Weighted clusters for the transverse-field Ising ferromagnet on a bond-depleted simple cubic lattice, J = (−0.2, −1, −1), h = 2.5

Spins 1/2 with Pauli matrices X, Y, Z sit on an infinite simple cubic lattice with 1/6 of its bonds removed. Its 3D cell has four sites (A, B1, B2, C), and C(−1,0,0) is C shifted by (−1,0,0) cells. Each cell's ten bonds form three symmetry classes:
class 1, J₁ = −0.2: A–C, A–C(−1,0,0), A–C(0,−1,0), A–C(−1,−1,0) (making sheets)
class 2, J₂ = −1: B1–B2, B1–B2(1,0,0), B1–B2(0,1,0), B1–B2(1,1,0) (making sheets)
class 3, J₃ = −1: A–B1, A–B2(0,0,−1) (making three-site paths)
H = Σ J ZᵢZⱼ − h Σ Xᵢ counts each bond once, with h = 2.5. Bound the ground-state energy per site, e.

Bounds are rounded outwards (lower ones down, upper ones up). Unless stated otherwise, gaps and percentages come from the printed numbers.

Let z₁, z₂, z₃ be the means of ⟨ZZ⟩ over each class and x(A), x(B), x(C) those of ⟨X⟩ over each letter's sites. Then e = −0.2 z₁ − z₂ − 0.5 z₃ − 0.625 x(A) − 1.25 x(B) − 0.625 x(C). A site's X term anticommutes with its half of its bonds, of norm 1.4 at an A site, 2.5 at a B site and 0.4 at a C site. Their squares add, so e ≥ −(1/4)√(2.5² + 1.4²) − (1/2)√(2.5² + 2.5²) − (1/4)√(2.5² + 0.4²) ≥ −3.1171.

Any state bounds e from above. These repeat a unit along the given cell vectors, perhaps with commuting or disjoint gates on top, so that interval arithmetic can evaluate them on the infinite lattice.
optimized unit | repeated by | e ≤
four unentangled spins | (1,0,0) (0,1,0) (0,0,1) | −2.7724
four spins with 10 commuting gates exp(−iθSᶻSᶻ), one a bond, in local axes | (1,0,0) (0,1,0) (0,0,1) | −2.7877
one 16-site and four 1-site clusters | (1,2,1) (1,−1,−1) (0,1,−1) | −2.7814
one 16-site and four 1-site clusters joined by four 4-site gates | (1,2,1) (1,1,−1) (1,−1,0) | −2.7859

For Anderson's cluster bound, spread one cell's total couplings, −0.8 for z₁, −4 for z₂, −2 for z₃, −2.5 for x(A), −5 for x(B) and −2.5 for x(C), over the matching terms in a cluster, to make an operator W. Averaged over its symmetry copies, ⟨W⟩ = 4e in the ground state, so e ≥ λ/4 for its lowest eigenvalue λ. The weights can be tuned, and other terms added with weights that cancel over equivalent places, since neither changes that average. These are five of 38 clusters tried with tuned weights, each the best trade-off of bound and simplicity in its size range, except IV, picked as a weaker contrast:
I, a class-3 bond with five of its nine neighbours: A, B1, B2, B2(1,0,0), B2(0,1,0), C(−1,0,0), C(0,−1,0)
II, a class-3 bond with six of its nine neighbours: A, B1, B2, B2(1,0,0), B2(0,1,0), B2(1,1,0), C(−1,0,0), C(0,−1,0)
III, B1 with its five neighbours and five further sites: B1, A, B2(0,0,−1), B2, B2(1,0,0), B2(0,1,0), B2(1,1,0), C, C(−1,0,0), C(0,−1,0), C(−1,−1,0)
IV, a hexagon with four of its 19 neighbours and one further site: A, B1, B2, B1(−1,−1,0), A(−1,−1,0), C(−1,−1,0), B2(0,0,−1), B2(−1,−1,−1), B1(−1,−1,−1), A(−1,0,0), A(0,−1,0)
V, B1 with its five neighbours and six further sites: B1, A, B2, B2(1,0,0), B2(0,1,0), B2(1,1,0), A(0,0,1), A(1,0,1), A(0,1,1), A(1,1,1), C(0,0,1), B2(0,0,−1)

The table has certified lower bounds on e, with the number of free weights in brackets. The gap is from a row's best bound to the best trial state's energy, relative to that energy's magnitude, 2.7877.
cluster | sites | bonds by class | equal weights | tuned weights | added pair terms | added three-site terms | gap | seconds
I | 7 | 2+3+1 | −2.9372 | −2.8543 (3) | −2.8543 (8) | −2.8543 (19) | 2.4% | 0.4
II | 8 | 2+4+1 | −2.9398 | −2.8345 (3) | −2.8345 (11) | −2.8345 (37) | 1.7% | 0.6
III | 11 | 4+4+2 | −2.9261 | −2.8173 (3) | −2.8170 (8) | −2.8170 (29) | 1.1% | 2
IV | 11 | 4+4+4 | −2.9221 | −2.8643 (3) | −2.8587 (11) | −2.8583 (42) | 2.5% | 3
V | 12 | 4+4+6 | −2.9300 | −2.8119 (5) | −2.8084 (12) | not run | 0.74% | 3
On V, tuned weights close 83% of the gap from −2.9300 and added pair terms 2.5%. The 8 sites of II beat the 11 of IV by 0.0238.

Number the sites of V from 1 to 12. Each row's terms share its weight evenly.
for | terms | equal weight | mean in a ground state of that W | tuned weight
z₁ | 7–11, 8–11, 9–11, 10–11 | −0.8 | 0.111 | −0.8
z₂ | 1–3, 1–4, 1–5, 1–6 | −4 | 0.713 | −4
z₃ | 1–2 | −1/3 | 0.478 | −1.04
z₃ | 2–12 | −1/3 | 0.264 | −0.32
z₃ | 3–7, 4–8, 5–9, 6–10 | −4/3 | 0.394 | −0.64
x(A) | 2 | −0.5 | 0.846 | −1.65
x(A) | 7, 8, 9, 10 | −2 | 0.897 | −0.85
x(B) | 1 | −5/6 | 0.366 | −2.78
x(B) | 3, 4, 5, 6 | −10/3 | 0.666 | −2.18
x(B) | 12 | −5/6 | 0.963 | −0.04
x(C) | 11 | −2.5 | 0.984 | −2.5
Equal weights let x(B) be 0.366 on site 1 but 0.963 on the equivalent site 12. Tuning gives these two terms the weights −2.8 and −0.040, and both means become 0.636 in a mixture of the tuned W's lowest states. With these rounded weights, interval Cholesky factorization proves W ≥ −11.2475, so e ≥ −2.8119.

That optimum still tells apart operators that the lattice makes equivalent. Added terms equalize the sets (a), (b) and (c) in turn, each the best of up to four tried, using four of the seven further free weights.
set | added terms | mean just before its turn | weight
(a) | Z₁Z₇, Z₁Z₈, Z₁Z₉, Z₁Z₁₀ | 0.378 | −1.56
(a) | Z₂Z₃, Z₂Z₄, Z₂Z₅, Z₂Z₆ | 0.403 | 1.56
(b) | Y₁Y₂ | −0.123 | −0.56
(b) | Y₂Y₁₂ | −0.122 | −0.14
(b) | Y₃Y₇, Y₄Y₈, Y₅Y₉, Y₆Y₁₀ | −0.106 | 0.7
(c) | Y₁Y₇, Y₁Y₈, Y₁Y₉, Y₁Y₁₀ | −0.024 | −0.59
(c) | Y₂Y₃, Y₂Y₄, Y₂Y₅, Y₂Y₆ | −0.011 | 0.59
The eleven earlier weights are now −0.8, −4, −2.31, −0.51, 0.82, −1.48, −1.02, −3.73, −1.19, −0.08, −2.5. With this rounding, W ≥ −11.2344, so e ≥ −2.8086, a gain of 0.0033. With unrounded weights, the three steps bring 38.1%, 30.4% and 31.5% of the gain. The table's −2.8084 comes from a separate certificate, with all twelve free weights tuned to seven decimals.

The best lower bound is the table's entry for V with added pair terms, whose certificate isn't printed. So −2.8084 ≤ e ≤ −2.7877, which is 0.0153 to 0.0360 below the unentangled state's −2.7724. Quantum Monte Carlo on 1024 sites at temperature 1/10 gives an uncertified −2.7895 ± 0.0006, 91% of the way from the lower bound to the upper.
uncertified mean | optimum of cluster V | best trial state | difference × coefficient in e
z₁ | 0.1354 | 0.1223 | 0.0026
z₂ | 0.6271 | 0.6846 | −0.0575
z₃ | 0.4467 | 0.4948 | −0.0241
x(A) | 0.8555 | 0.8191 | 0.0228
x(B) | 0.6271 | 0.5641 | 0.0788
x(C) | 0.9796 | 0.9828 | −0.0020
The last column adds up to 0.0206, which differs from cluster V's gap of 0.0207 owing to rounding.

Retuning cluster III, without added terms, at other values of h gives these bounds, beside some of its uncertified means:
h | e ≥ | x(A) | x(B) | x(C)
1 | −1.9206 | 0.39 | 0.21 | 0.81
1.5 | −2.1562 | 0.58 | 0.33 | 0.92
2 | −2.4561 | 0.73 | 0.48 | 0.97
3 | −3.2302 | 0.91 | 0.78 | 0.99
3.5 | −3.6772 | 0.95 | 0.86 | 1.00
4.5 | −4.6208 | 0.98 | 0.94 | 1.00
Used as a trial state at another h, the original ground state has energy e + (−0.25 x(A) − 0.5 x(B) − 0.25 x(C))(h − 2.5), which can't be below that row's bound. Since e ≤ −2.7877, h = 3 gives 0.25 x(A) + 0.5 x(B) + 0.25 x(C) ≤ (−3.2302 + 2.7877)/(−0.5) ≤ 0.885 and h = 2 gives 0.25 x(A) + 0.5 x(B) + 0.25 x(C) ≥ (−2.4561 + 2.7877)/0.5 ≥ 0.663.